The best shape of cluster for the extended Hubbard model on the square lattice of coupled ladders at n = 1

Spin-½ electrons move on an infinite two-dimensional lattice with sites A and B in each cell. Each cell's bonds, with the far end's cell offset in brackets, are of three types:
  α (in ladders): A–B, with t = 1, V = 3
  β (in ladders): A–A(0,1), B–B(0,1), with t = 1, V = 3
  γ (between ladders): B–A(1,0), with t = 0.3, V = 0.9
Each site has four bonds.

  H = Σ_bonds [−t T_ij + V q_i q_j] + Σ_sites (U/2) q_i²,

with T_ij = Σ_σ (c†_iσ c_jσ + h.c.) and q_i = n_i − 1. Here U = 4. There is n = 1 electron per site, and e is the ground-state energy per site.

Which of these clusters of six sites gives the highest lower bound on e? Sites are named by position, so B10 is site B of cell (1,0).
  (a) A01 B01 A11 B11 A20 A21
  (b) A01 B01 A10 B10 A11 A20
  (c) B00 B01 B02 A10 B10 A20
  (d) A00 B00 B02 A10 A11 A12
  (e) A01 B01 A10 A11 B11 A12
  (f) A01 B01 B02 A10 A11 A12
  (g) A00 B00 A01 B01 A02 A11
  (h) A00 B00 A01 B01 B02 A11
  (i) A00 B00 A01 B01 A10 A11

Bounds are rounded outwards (lower ones down, upper ones up), and a tiny safety margin can shift even round values. Gaps come from the printed numbers.

Averaging a ground state over the lattice's symmetries keeps its energy and gives equivalent terms equal means. All sites are equivalent. So if a cluster operator h has the same total coefficient, for each type of term, as one cell of H, then 2e = ⟨h⟩, which is at least the lowest level λ of h over all sectors of particle number and Sᶻ. Particle–hole symmetry makes a chemical potential unnecessary. A cluster's means refer to the lowest state of h, or to a mixture if there are several. A cell has one α bond, two β bonds and one γ bond, so with the sites numbered as listed, equal weights are:
cluster | bonds | shape | weight of a bond (α, β, γ) | of a site
(a) | α 12 34, β 56, γ 23 46 | path | 1/2, 2, 1/2 | 1/3
(b) | α 12 34, β 35, γ 25 46 | path | 1/2, 2, 1/2 | 1/3
(c) | α 45, β 12 23, γ 14 56 | path | 1, 1, 1/2 | 1/3
(d) | α 12, β 45 56, γ 24 36 | path | 1, 1, 1/2 | 1/3
(e) | α 12 45, β 34 46, γ 24 | tree | 1/2, 1, 1 | 1/3
(f) | α 12, β 23 45 56, γ 25 36 | 4-ring, two dangling sites | 1, 2/3, 1/2 | 1/3
(g) | α 12 34, β 13 24 35, γ 46 | 4-ring, two dangling sites | 1/2, 2/3, 1 | 1/3
(h) | α 12 34, β 13 24 45, γ 46 | 4-ring, two dangling sites | 1/2, 2/3, 1 | 1/3
(i) | α 12 34, β 13 24 56, γ 25 46 | two 4-rings | 1/2, 2/3, 1/2 | 1/3

Upper bounds come from trial states. Uncorrelated sites, filled at random so as to minimize just the on-site terms, have energy 0. A Hartree–Fock state in a doubled cell (densities that differ by up to 1.93 on equivalent sites) gives e ≤ −3.1844. Separate strips holding 3/4 of the bonds, in matrix-product states of bond dimension 20, give e ≤ −2.7645. A gap is the distance from a lower bound to −3.1844, relative to the energy 3.1844 gained over the uncorrelated sites.

N lists the particle numbers in one optimal mixture, with uncertified probabilities.
cluster | equal weights | optimized weights | gap | N | seconds
(a) | −4.6060 | −4.5415 | 43% | 6 (0.999), others (0.001) | 0.4
(b) | −4.1506 | −3.5876 | 13% | 6 | 0.6
(c) | −3.9628 | −3.6818 | 16% | 5 (0.03), 6 (0.94), 7 (0.03) | 0.3
(d) | −3.9635 | −3.6841 | 16% | 4 (0.024), 5 (0.095), 6 (0.761), 7 (0.095), 8 (0.025) | 0.3
(e) | −3.4824 | −3.2116 | 0.85% | 2 (0.007), 4 (0.469), 6 (0.048), 8 (0.469), 10 (0.007) | 0.4
(f) | −3.5506 | −3.3802 | 6.1% | 5 (0.07), 6 (0.86), 7 (0.07) | 0.4
(g) | −3.3475 | −3.2501 | 2.1% | 5 (0.01), 6 (0.98), 7 (0.01) | 0.4
(h) | −3.3281 | −3.2043 | 0.62% | 4 (0.478), 5 (0.019), 6 (0.007), 7 (0.019), 8 (0.477) | 1
(i) | −3.5450 | −3.4399 | 8.0% | 5 (0.01), 6 (0.98), 7 (0.01) | 0.3

Cluster (h) is best either way. More bonds do not settle it: (i) has 7, against 6 in (h). Reweighting helps (b) most, by 0.5630.

The weights of (a) round to
  h = −T_34 − 2 T_56 − 0.07 T_23 − 0.23 T_46 + 0.03 q_2² + 0.81 q_3² + 0.58 q_4² + 3.25 q_5² − 0.67 q_6² + 3 q_3 q_4 + 6 q_5 q_6 + 0.22 q_2 q_3 + 0.68 q_4 q_6.
With 0, 1, 2, … electrons the lowest levels are about 13.90, 3.69, −1.64, −6.33, −9.082, −9.085, −9.085, −9.085, −9.082, −6.33, −1.64, 3.69, 13.90. The proved minimum gives e ≥ −9.0853/2 ≥ −4.5427. A separate certificate, not shown, has less rounded coefficients, and its own minimum over all particle numbers gives −4.5415.

The weights of (e) round to
  h = −0.03 T_12 − 0.97 T_45 − 2(T_34 + T_46)/2 − 0.3 T_24 − 0.02 q_1² + 0.44 q_2² + 5.37(q_3² + q_6²)/2 − 4.47 q_4² + 2.68 q_5² + 3 q_4 q_5 + 6(q_3 q_4 + q_4 q_6)/2 + 0.9 q_2 q_4.
The levels are about 13.90, 6.62, −6.419, −6.401, −6.423, −6.423, −6.421, −6.423, −6.423, −6.401, −6.419, 6.62, 13.90. The proved minimum gives e ≥ −6.4233/2 ≥ −3.2117. A separate certificate with less rounded coefficients gives −3.2116.

For (h), h is the sum over rows of the coefficient times the average of the operators.
operators | equal share | mean at equal shares (uncertified) | optimized coefficient, rounded
T_ij on α bonds, total −1:
  T_12 | 1/2 | 0.44 | −0.07
  T_34 | 1/2 | 0.25 | −0.93
T_ij on β bonds, total −2:
  T_13 | 1/3 | 0.69 | −0.07
  T_24 | 1/3 | 0.38 | −0.94
  T_45 | 1/3 | 0.51 | −0.99
q_i², total 4:
  q_1² | 1/6 | 0.92 | 0
  q_2² | 1/6 | 0.96 | 3
  q_3² | 1/6 | 0.93 | 2.4
  q_4² | 1/6 | 0.93 | −4.5
  q_5² | 1/6 | 0.97 | 2.25
  q_6² | 1/6 | 0.99 | 0.85
q_i q_j on α bonds, total 3:
  q_1 q_2 | 1/2 | −0.90 | 0.11
  q_3 q_4 | 1/2 | −0.87 | 2.89
q_i q_j on β bonds, total 6:
  q_1 q_3 | 1/3 | −0.91 | 0.13
  q_2 q_4 | 1/3 | −0.91 | 3.55
  q_4 q_5 | 1/3 | −0.93 | 2.32
The terms that leave no choice add −0.3 T_46 + 0.9 q_4 q_6.
The levels are about 13.90, 6.58, −5.91, −6.16, −6.409, −6.408, −6.408, −6.408, −6.409, −6.16, −5.91, 6.58, 13.90. The proved minimum gives e ≥ −6.4087/2 ≥ −3.2044. A separate certificate with less rounded coefficients gives −3.2043. Equal weights let ⟨T_13⟩ exceed ⟨T_24⟩ by 0.31, and the optimum brings both to about 0.35.

The gap 0.0199 of (h) splits among the terms of H by the difference of their uncertified means:
term | coefficient per site | mean in the bound | in the best trial state | part of the gap
T_ij on α bonds | −0.5 | 0.3288 | 0.2944 | 0.0172
T_ij on β bonds | −1 | 0.3511 | 0.2987 | 0.0524
T_ij on γ bonds | −0.15 | 0.0944 | 0.0758 | 0.0028
q_i² | 2 | 0.9564 | 0.9655 | 0.0182
q_i q_j on α bonds | 1.5 | −0.9266 | −0.9418 | −0.0228
q_i q_j on β bonds | 3 | −0.9288 | −0.9421 | −0.0399
q_i q_j on γ bonds | 0.45 | −0.9138 | −0.9317 | −0.0081
These approximate parts add up to 0.0198.

Two shapes can share H, each adding its own λ. Pairing (h) with (a), (b), (c), (d), (e), (f), (g) or (i) gains nothing at this precision.

Result: −3.2043 ≤ e ≤ −3.1844, a gap of 0.62%. The lower bound comes from the separate certificate for cluster (h).

With U and V set to zero, the optimized bounds become (a) −3.0113, (b) −2.3659, (c) −2.4455, (d) −2.4455, (e) −1.7579, (f) −2.1425, (g) −1.8667, (h) −1.7090 and (i) −2.0001, so the lead is unchanged.